Cluster expansion of a lattice gas on the checkerboard lattice: how to share the energy among clusters

The infinite checkerboard lattice consists of the integer points (x, y) with x + y odd, with metric R² = x² + y². Only symmetries that also keep the grid of points with x and y both even count. Each site has an occupation n = 0 or 1, and H = Σ V nᵢnⱼ + Σ W nᵢnⱼnₖ − Σ μ nᵢ, counting each pair once, with couplings labelled by symmetry class. W₁ acts on every image of the right triangle (−1,0), (1,0), (0,1) (2 per site). W₂ acts on every image of the right triangle (1,0), (0,1), (2,1) (2 per site).

class | R² | example | pairs per site
1 | 2 | (1,0) to (0,1) | 2
2 | 4 | (−1,0) to (1,0) | 1

Bound the ground-state energy per site, E₀, for (V₁, V₂, W₁, W₂, μ) = (4, 3, 1, 2, 27), (3, 1, 1, 1, 2) and (12, 8, −2, −1, 47).

With spatial averages θ = ⟨n⟩, P = ⟨nᵢnⱼ⟩ and T = ⟨nᵢnⱼnₖ⟩, the energy per site is E = 2V₁P₁ + V₂P₂ + 2W₁T₁ + 2W₂T₂ − μθ. If a cluster's energy ε averages to E over its symmetry images, then E₀ ≥ min ε. Equal shares divide each coefficient by the number of such terms in the cluster. Optimized shares, from a linear program, move weight between terms that are congruent under the lattice's symmetries. Consistent marginals also allow differences of congruent products that are not in H, which average to zero too. Every bound is checked exactly on all states. The clusters need not be nested, and a site's letter also stands for its value.

sites | cluster | terms in θ, P₁, P₂, T₁, T₂ | states up to symmetry
5 | a (0,−1), b (2,−1), c (1,0), d (0,1), e (2,1) | 5, 4, 2, 2, 2 | 14
7 | a (0,−1), b (2,−1), c (−1,0), d (1,0), e (3,0), f (0,1), g (2,1) | 7, 8, 4, 8, 2 | 48
9 | a (1,−2), b (0,−1), c (2,−1), d (−1,0), e (1,0), f (3,0), g (0,1), k (2,1), l (1,2) | 9, 12, 4, 8, 8 | 168
12 | a (0,−1), b (2,−1), c (−1,0), d (1,0), e (3,0), f (0,1), g (2,1), k (−1,2), l (1,2), m (3,2), o (0,3), p (2,3) | 12, 16, 8, 16, 8 | 570

The 5-site cluster can be checked by hand. The table below lists its states up to symmetry, with their sums of the terms in θ, P₁, P₂, T₁, T₂, and their energies.
For (4, 3, 1, 2, 27), equal shares for (θ, P₁, P₂, T₁, T₂) are (−27/5, 2, 3/2, 1, 2), which gives ε₁ ≥ −93/5. Adding (16/15)(a + b + d + e) − (64/15)c, which averages to 0, gives ε₁′ ≥ −43/3.
For (3, 1, 1, 1, 2), equal shares are (−2/5, 3/2, 1/2, 1, 1), which gives ε₂ ≥ −4/5. Adding (1/15)(a + b + d + e) − (4/15)c, which averages to 0, gives ε₂′ ≥ −2/3.
For (12, 8, −2, −1, 47), equal shares are (−47/5, 6, 4, −2, −1), which gives ε₃ ≥ −148/5. Adding (31/15)(a + b + d + e) − (124/15)c, which averages to 0, gives ε₃′ ≥ −64/3.

abcde | sums of its terms | 10ε₁ | 6ε₁′ | 10ε₂ | 6ε₂′ | 5ε₃ | 3ε₃′
00000 | 0, 0, 0, 0, 0 | 0 | 0 | 0 | 0 | 0 | 0
00001 | 1, 0, 0, 0, 0 | −54 | −26 | −4 | −2 | −47 | −22
00011 | 2, 0, 0, 0, 0 | −108 | −52 | −8 | −4 | −94 | −44
00100 | 1, 0, 0, 0, 0 | −54 | −58 | −4 | −4 | −47 | −53
00101 | 2, 1, 0, 0, 0 | −88 | −72 | 7 | 3 | −64 | −57
00111 | 3, 2, 0, 0, 1 | −102 | −74 | 28 | 16 | −86 | −64
01001 | 2, 0, 1, 0, 0 | −93 | −43 | −3 | −1 | −74 | −32
01010 | 2, 0, 0, 0, 0 | −108 | −52 | −8 | −4 | −94 | −44
01011 | 3, 0, 1, 0, 0 | −147 | −69 | −7 | −3 | −121 | −54
01101 | 3, 2, 1, 1, 0 | −97 | −71 | 33 | 19 | −71 | −55
01110 | 3, 2, 0, 0, 0 | −122 | −86 | 18 | 10 | −81 | −61
01111 | 4, 3, 1, 1, 1 | −111 | −73 | 54 | 32 | −93 | −62
11011 | 4, 0, 2, 0, 0 | −186 | −86 | −6 | −2 | −148 | −64
11111 | 5, 4, 2, 2, 2 | −100 | −60 | 90 | 54 | −105 | −63

For (4, 3, 1, 2, 27), take vacancies only at (0,1), with periods (2,2), (2,−2) (4-site √2×√2 cell). Its moments (θ, P₁, P₂, T₁, T₂) are (3/4, 1/2, 1/2, 1/4, 1/4), so E₀ ≤ −53/4. The table gives a lowest state of each cluster under equal shares, and its lower bounds. Gaps, in brackets, are relative to the ordering energy (a uniformly random configuration’s energy minus this one’s), −10 + 53/4 = 13/4. Consistent marginals gain nothing over optimized shares on these clusters.

sites | lowest state | equal | optimized
5 | 11011 | −93/5 (165%) | −43/3 (33%)
7 | 1110111 | −120/7 (120%) | −27/2 (7.7%)
9 | 111101111 | −47/3 (74%) | −53/4
12 | 111010010111 | −16 (85%) | −53/4

So E₀ = −53/4. On 5 sites equal shares pick 11011, which, averaged over the cluster's symmetries, gives ⟨c⟩ = 0 but ⟨a⟩ = 1, although these are congruent.

For (3, 1, 1, 1, 2), take particles only where x ≡ 0 mod 2 (2-site cell). Its moments are (1/2, 0, 1/2, 0, 0), so E₀ ≤ −1/2. Gaps, in brackets, are relative to the ordering energy, 5/4 + 1/2 = 7/4. Consistent marginals gain nothing over optimized shares on these clusters.

sites | lowest state | equal | optimized
5 | 00011 | −4/5 (17%) | −2/3 (9.5%)
7 | 1100011 | −9/14 (8.2%) | −1/2
9 | 100101001 | −8/9 (22%) | −1/2
12 | 001010000011 | −2/3 (9.5%) | −1/2

So E₀ = −1/2.

For (12, 8, −2, −1, 47), take vacancies only where y ≡ 1 mod 4 (4-site cell). Its moments are (3/4, 1/2, 1/2, 1/4, 1/2), so E₀ ≤ −85/4. Gaps, in brackets, are relative to the ordering energy, −65/4 + 85/4 = 5. Consistent marginals gain nothing over optimized shares on these clusters.

sites | lowest state | equal | optimized
5 | 11011 | −148/5 (167%) | −64/3 (1.7%)
7 | 1110111 | −177/7 (81%) | −85/4
9 | 100101111 | −283/12 (47%) | −85/4
12 | 111010010111 | −76/3 (82%) | −85/4

So E₀ = −85/4.

The linear programs for the two largest clusters took 0.08 s on 9 sites and 0.2 s on 12 sites.